Casimir bounds for Ni₈Fe₈ as a tube of 4 stacked squares

Sites 1, 2, 3, 4, 13, 14, 15, 16 are Ni²⁺ (s = 1); sites 5…12 are Fe³⁺ (s = 5/2). H = Σ J Sᵢ·Sⱼ over 28 bonds (model values, cm⁻¹):
J = 60 on 5–6, 5–8, 6–7, 7–8, 9–10, 9–12, 10–11, 11–12
J = 50 on 5–9, 6–10, 7–11, 8–12
J = 10 on 1–5, 2–6, 3–7, 4–8, 9–13, 10–14, 11–15, 12–16
J = 8 on 1–2, 1–4, 2–3, 3–4, 13–14, 13–16, 14–15, 15–16
Bound E₀, the lowest of its 1.1×10¹⁰ energies, by splitting H into solvable pieces.

Bounds, including those in the coupled state's steps, are rounded outwards (lower ones down, upper ones up). Gaps, the slack and its shares come from the printed numbers.

If H is a sum of pieces, E₀ is at least the sum of their lowest eigenvalues. S(A) sums the spins on the sites A, so S(A)² = Σ s(s+1) + 2Σ Sᵢ·Sⱼ. Two such spins of sizes a and b, coupled to c (written a ⊗ b → c), have S(A)·S(B) = [c(c+1) − a(a+1) − b(b+1)]/2. Images are under the 16 symmetries generated by (2 4)(6 8)(10 12)(14 16), (1 2)(3 4)(5 6)(7 8)(9 10)(11 12)(13 14)(15 16) and (1 13)(2 14)(3 15)(4 16)(5 9)(6 10)(7 11)(8 12).

Minimizing each bond, E₀ ≥ −8×8×1×(1 + 1) − 8×10×1×(5/2 + 1) − 8×60×(5/2)×(5/2 + 1) − 4×50×(5/2)×(5/2 + 1) = −6358. That would need S₅·S(1,6,8,9) = −3.5 − 3×8.75 = −29.75, below its minimum −23.75.

A star is a site with some of its neighbours. A linear program shares the couplings among stars:
  10 S₅·S(1,6,8,9) ≥ −10×(5/2)×(17/2 + 1) = −237.5 [8 images]
  15 S₅·S(6,8,9) ≥ −15×(5/2)×(15/2 + 1) = −318.75 [8 images]
  4 S₁·S(2,4) ≥ −4×1×(2 + 1) = −12 [8 images]
  5 S₅·S(6,8) ≥ −5×(5/2)×(5 + 1) = −75 [8 images]
Pairs in several pieces get their full J: 2×4 = 8 on 1–2; 2×15 + 2×10 + 2×5 = 60 on 5–6; 2×15 + 2×10 = 50 on 5–9 (and pairs equivalent by symmetry). So E₀ ≥ −8×237.5 − 8×318.75 − 8×12 − 8×75 = −5146. Bicliques such as S(1,3)·S(2,4) gain nothing.

Any state's mean energy bounds E₀ from above. A collinear state with 2, 4, 5, 7, 10, 12, 13, 15 down satisfies every bond and gives −8×375 − 4×312.5 − 8×25 − 8×8 = −4514. In a coupled state Sᵢ acts as gᵢS(A) (projection theorem), with g = 1 at first. Joining A to B adds the energy K times the product S(A)·S(B), where K = Σ J gᵢgⱼ over the bonds between them:
  Align S(1,3,14,16) to 4: g = 1/4.
  Align S(2,4,5,7,10) to 19/2: g = 2/19 for s = 1 and 5/19 for s = 5/2.
  Align S(8,9,11) to 15/2: g = 1/3.
  Align S(13,15) to 2: g = 1/2.
  S(1,3,14,16) with S(13,15), 4 ⊗ 2 → 2: product (6 − 20 − 6)/2 = −10, K = 4×8×(1/4)×(1/2) = 4, energy −40; g scales by (20 − 10)/6 = 5/3 and −2/3.
  S(1,3,13,14,15,16) with S(8,9,11), 2 ⊗ 15/2 → 19/2: product (99.75 − 6 − 63.75)/2 = 15, K = 2×10×(−1/3)×(1/3) = −20/9, energy −100/3; g scales by (6 + 15)/99.75 = 4/19 and 15/19.
  S(1,3,8,9,11,13,14,15,16) with S₁₂, 19/2 ⊗ 5/2 → 7: product (56 − 99.75 − 8.75)/2 = −26.25, K = 50×(5/19) + 2×60×(5/19) + 10×(5/57) = 2600/57, energy −22750/19; g scales by (99.75 − 26.25)/56 = 21/16 and −5/16.
  S(2,4,5,7,10) with S₆, 19/2 ⊗ 5/2 → 7: product (56 − 99.75 − 8.75)/2 = −26.25, K = 10×(2/19) + 2×60×(5/19) + 50×(5/19) = 870/19, energy −45675/38; g scales by (99.75 − 26.25)/56 = 21/16 and −5/16.
  S(1,3,8,9,11…16) with S(2,4,5,6,7,10), 7 ⊗ 7 → 0: product (0 − 56 − 56)/2 = −56, K = 4×8×(35/304)×(21/152) + 3×10×(35/304)×(105/304) + 10×(21/152)×(105/304) + 4×60×(105/304)×(105/304) + 2×50×(105/304)×(105/304) > 42.7403, energy < −2393.45.
So E₀ ≤ −40 − 100/3 − 22750/19 − 45675/38 − 2393.45 < −4866.1, with S = 0.

method | certified E₀ | relative gap to −4982.2
28 bonds | ≥ −6358.0 | 28%
+ 120 stars | ≥ −5146.0 | 3.3%
+ 16 bicliques | ≥ −5146.0 | 3.3%
+ mixtures of S(A)², S(B)², S(A)·S(B) on pairs, ≤ 6 connected sites, stars or bicliques (0.2 s) | ≥ −5146.0 | 3.3%
SDP, ⟨O†O⟩ ≥ 0 for O linear in the spins (16 moments, <0.1 s) | ≥ −6412.7 | 29%
SDP, O quadratic (594 moments, 1 s) | ≥ −4988.8 | 0.13%
collinear | ≤ −4514.0 | 9.4%
coupled | ≤ −4866.1 | 2.3%
matrix-product state (80 multiplets kept, S = 0, 4 s) | ≤ −4982.2 | 0

Uncertified ⟨Sᵢ·Sⱼ⟩, averaged over images, in the matrix-product state (coupled state in brackets): −1.31 (−1.07) on 1–2, −2.29 (−2.22) on 1–5, −6.99 (−6.79) on 5–6, −6.79 (−6.79) on 5–9. The last split's slack, −4982.2 + 5146 = 163.8, divides among its pieces by how far their means in that state (from unrounded correlations) exceed their minima:
piece | mean | minimum | share with images
15 S₅·S(6,8,9) | −311.7 | −318.75 | 34%
10 S₅·S(1,6,8,9) | −230.66 | −237.5 | 33%
5 S₅·S(6,8) | −69.95 | −75 | 25%
4 S₁·S(2,4) | −10.5 | −12 | 7%
Rounding makes the shares total 99%.